Five strictly correlated electrons in a harmonic wire

On a continuous line, ρ is the density of oscillator levels of unit length, occupied by 1 in n = 0, 2 in n = 2, 1 in n = 3 and 1 in n = 4. Pairs at distance d repel with w = 1/(d + 1). V is the least mean repulsion of any plan, a joint distribution of the five positions with density ρ.

Bounds on the repulsion are rounded outwards (lower ones down, upper ones up), but the terms of a sum to the nearest. Gaps come from the printed numbers.

Let N(x) be the mean number to the left of x. For falling, convex w, Seidl's plan is optimal (Colombo, De Pascale and Di Marino): draw t uniformly from (0, 1), and put the electrons where N(x) = t, t + 1, t + 2, t + 3 and t + 4. It keeps the count in every interval as steady as whole numbers allow. Here the electrons' territories meet at x = −1.71, −0.43, 0.43 and 1.71.

To bound its energy, cut t into K equal slices. Since w is convex, a pair's mean repulsion in a slice is at least w at its mean distance (Jensen), and at most the chord of w there, drawn across all distances that the positions' ranges allow (w at the least, if they are unbounded). For K = 5, with the chords from unrounded positions:
t | ranges of the positions | mean positions | repulsion ≥ | ≤
0 to 0.2 | −∞ to −2.60, −1.71 to −1.50, −0.43 to −0.23, 0.43 to 0.71, 1.71 to 1.91 | −2.8957, −1.6069, −0.3284, 0.5626, 1.8099 | 0.4369 + 0.2803 + 0.2243 + 0.1753 + 0.4389 + 0.3155 + 0.2264 + 0.5288 + 0.3186 + 0.4450 ≥ 3.390 | 3.573
0.2 to 0.4 | −2.60 to −2.32, −1.50 to −1.27, −0.23 to −0.08, 0.71 to 1.02, 1.91 to 2.11 | −2.45, −1.39, −0.15, 0.87, 2.01 | 0.4854 + 0.3030 + 0.2315 + 0.1832 + 0.4464 + 0.3067 + 0.2273 + 0.4950 + 0.3165 + 0.4673 ≥ 3.462 | 3.493
0.4 to 0.6 | −2.32 to −2.11, −1.27 to −1.02, −0.08 to 0.08, 1.02 to 1.27, 2.11 to 2.32 | −2.211, −1.150, 0.000, 1.150, 2.211 | 0.4852 + 0.3114 + 0.2293 + 0.1844 + 0.4651 + 0.3030 + 0.2293 + 0.4651 + 0.3114 + 0.4852 ≥ 3.469 | 3.496
0.6 to 0.8 | −2.11 to −1.91, −1.02 to −0.71, 0.08 to 0.23, 1.27 to 1.50, 2.32 to 2.60 | −2.01, −0.87, 0.15, 1.39, 2.45 | 0.4673 + 0.3165 + 0.2273 + 0.1832 + 0.4950 + 0.3067 + 0.2315 + 0.4464 + 0.3030 + 0.4854 ≥ 3.462 | 3.493
0.8 to 1 | −1.91 to −1.71, −0.71 to −0.43, 0.23 to 0.43, 1.50 to 1.71, 2.60 to ∞ | −1.8099, −0.5626, 0.3284, 1.6069, 2.8957 | 0.4450 + 0.3186 + 0.2264 + 0.1753 + 0.5288 + 0.3155 + 0.2243 + 0.4389 + 0.2803 + 0.4369 ≥ 3.390 | 3.573

Averaging over the slices, with the last upper bound standing for V in gap/V:
K | V ≥ | V ≤ | gap/V | time
1 | 3.42 | 5.41 | 58% | 0.04 s
2 | 3.43 | 3.90 | 14% | 0.05 s
5 | 3.4346 | 3.5256 | 2.6% | 0.1 s
20 | 3.4364 | 3.4465 | 0.29% | 0.4 s
100 | 3.43671 | 3.43783 | 0.033% | 2 s
500 | 3.436755 | 3.436910 | 0.0045% | 10 s

The dual certificate is the Kantorovich potential u, whose slope at x is the leftward force from the other electrons when one is at x. With u(−∞) = 0, uncertified and from unrounded positions:
x | ρ | N(x) | the others | u′ | u
−3 | 0.21 | 0.054 | −1.7, −0.4, 0.5, 1.8 | 0.34 | 1.12
−2.5 | 0.67 | 0.264 | −1.4, −0.2, 0.8, 2.0 | 0.41 | 1.30
−2 | 1.0 | 0.707 | −0.9, 0.2, 1.4, 2.5 | 0.40 | 1.51
−1.5 | 0.92 | 1.201 | −2.6, −0.2, 0.7, 1.9 | 0.12 | 1.66
−1 | 0.70 | 1.613 | −2.1, 0.1, 1.3, 2.3 | 0.15 | 1.72
−0.5 | 0.78 | 1.944 | −1.8, 0.4, 1.7, 3.0 | 0.24 | 1.81
0 | 1.3 | 2.500 | −2.2, −1.2, 1.2, 2.2 | 0.00 | 1.86
0.5 | 0.78 | 3.056 | −3.0, −1.7, −0.4, 1.8 | −0.24 | 1.81
1 | 0.70 | 3.387 | −2.3, −1.3, −0.1, 2.1 | −0.15 | 1.72
1.5 | 0.92 | 3.799 | −1.9, −0.7, 0.2, 2.6 | −0.12 | 1.66
2 | 1.0 | 4.293 | −2.5, −1.4, −0.2, 0.9 | −0.40 | 1.51
2.5 | 0.67 | 4.736 | −2.0, −0.8, 0.2, 1.4 | −0.41 | 1.30
3 | 0.21 | 4.946 | −1.8, −0.5, 0.4, 1.7 | −0.34 | 1.12